The Neumann gap of a polyomino of 17 squares

· · A · · · ·
B · C · · · ·
D E F G H I ·
J · · K L M N
O · · · P · ·
Q · · · · · ·

With ∂ψ/∂n = 0 on the boundary of these 17 unit squares, the continuum −∇² has λ₁ = 0. Bound λ₂. Where is its eigenfunction steepest?

Bounds are rounded outwards (lower ones down, upper ones up). Widths come from the printed bounds.

Let m be the mean of ψ on a square. Over adjacent pairs, Σ(m − m′)² ≤ ∫|∇ψ|², and the variance within the squares is at most ∫|∇ψ|²/π². Adding the variances between and within them gives 1/λ₂ ≤ 1/a + 1/π², where a is the gap of the squares' graph Laplacian.

Dropping KL and LM leaves a tree. Join every pair of squares by its path. By Cauchy–Schwarz, 17/a is at most the largest total length of the paths through one link.

link | smaller side | sizes | each side's summed distances to it | total length
FG | GHIKLMNP | 8, 9 | 16, 21 | 8×9 + 9×16 + 8×21 = 384
EF | BDEJOQ | 6, 11 | 12, 27 | 6×11 + 11×12 + 6×27 = 360
GH | HILMNP | 6, 11 | 9, 31 | 6×11 + 11×9 + 6×31 = 351
DE | BDJOQ | 5, 12 | 7, 38 | 5×12 + 12×7 + 5×38 = 334
DJ | JOQ | 3, 14 | 3, 51 | 3×14 + 14×3 + 3×51 = 237
HI | IMN | 3, 14 | 3, 45 | 3×14 + 14×3 + 3×45 = 219
JO | OQ | 2, 15 | 1, 65 | 2×15 + 15×1 + 2×65 = 175
IM | MN | 2, 15 | 1, 59 | 2×15 + 15×1 + 2×59 = 163
HL | LP | 2, 15 | 1, 48 | 2×15 + 15×1 + 2×48 = 141
CF | AC | 2, 15 | 1, 42 | 2×15 + 15×1 + 2×42 = 129
OQ | Q | 1, 16 | 0, 80 | 16 + 80 = 96
MN | N | 1, 16 | 0, 74 | 16 + 74 = 90
LP | P | 1, 16 | 0, 63 | 16 + 63 = 79
AC | A | 1, 16 | 0, 57 | 16 + 57 = 73
BD | B | 1, 16 | 0, 56 | 16 + 56 = 72
GK | K | 1, 16 | 0, 45 | 16 + 45 = 61

So a ≥ 17/384 and λ₂ ≥ 0.0440. The full Laplacian has the diagonal (1, 1, 2, 3, 2, 3, 3, 3, 2, 2, 2, 4, 3, 1, 2, 1, 1). With 0.0737 taken off it, the pivots are 0.926, 0.926, 0.847, 1.85, 1.38, 1.02, 1.95, 2.41, 1.51, 0.928, 1.21, 1.99, 1.19, 0.086, −0.625, 7.56, 0.00049. Only O's is negative, so a > 0.0737 and λ₂ ≥ 0.0731. From above, try a bilinear ψ with these corner values:

  ·   ·   0   0   ·   ·   ·   ·
 11  12   0   0   ·   ·   ·   ·
 12  10   2  −2  −8 −11 −12   ·
 14  11   3  −5  −9 −11 −13 −13
 17  17   ·  −9 −10 −11 −13 −13
 20  20   ·   · −11 −11   ·   ·
 21  21   ·   ·   ·   ·   ·   ·

Summed from A to Q, ∫|∇ψ|² = (0 + 12 + 40 + 52 + 390 + 238 + 178 + 40 + 16 + 144 + 84 + 16 + 24 + 0 + 54 + 4 + 6)/6 = 649/3, ∫ψ² = (0 + 4560 + 16 + 4996 + 1716 + 124 + 1384 + 3442 + 4978 + 7902 + 2490 + 3790 + 5196 + 6084 + 12348 + 4162 + 15132)/36 = 19580/9 and ∫ψ = 1. Without its mean, ψ gives λ₂ ≤ 0.0995. On triangles of diameter h, Crouzeix–Raviart elements with Liu's correction, and conforming linear ones, give these lower and upper bounds:

h | edges | lower | upper | width/upper | time
1 | 118 | 0.079 | 0.101 | 22% | 20 ms
1/2 | 440 | 0.0847 | 0.0932 | 9.1% | 30 ms
1/4 | 1696 | 0.0871 | 0.0906 | 3.9% | 60 ms
1/8 | 6656 | 0.0881 | 0.0895 | 1.6% | 0.4 s (also bounding λ₃ to λ₆)

As the last mesh also gives λ₃ ≥ 0.278, the level is simple. An accurate trial state spends these percentages of its kinetic energy in each square, uncertified:

 ·  · <1  ·  ·  ·  ·
 1  ·  2  ·  ·  ·  ·
 7 27 22 14  3  1  ·
10  ·  ·  5  2  1 <1
 4  ·  ·  · <1  ·  ·
 1  ·  ·  ·  ·  ·  ·

E, F and G take 63% of it, on 18% of the area.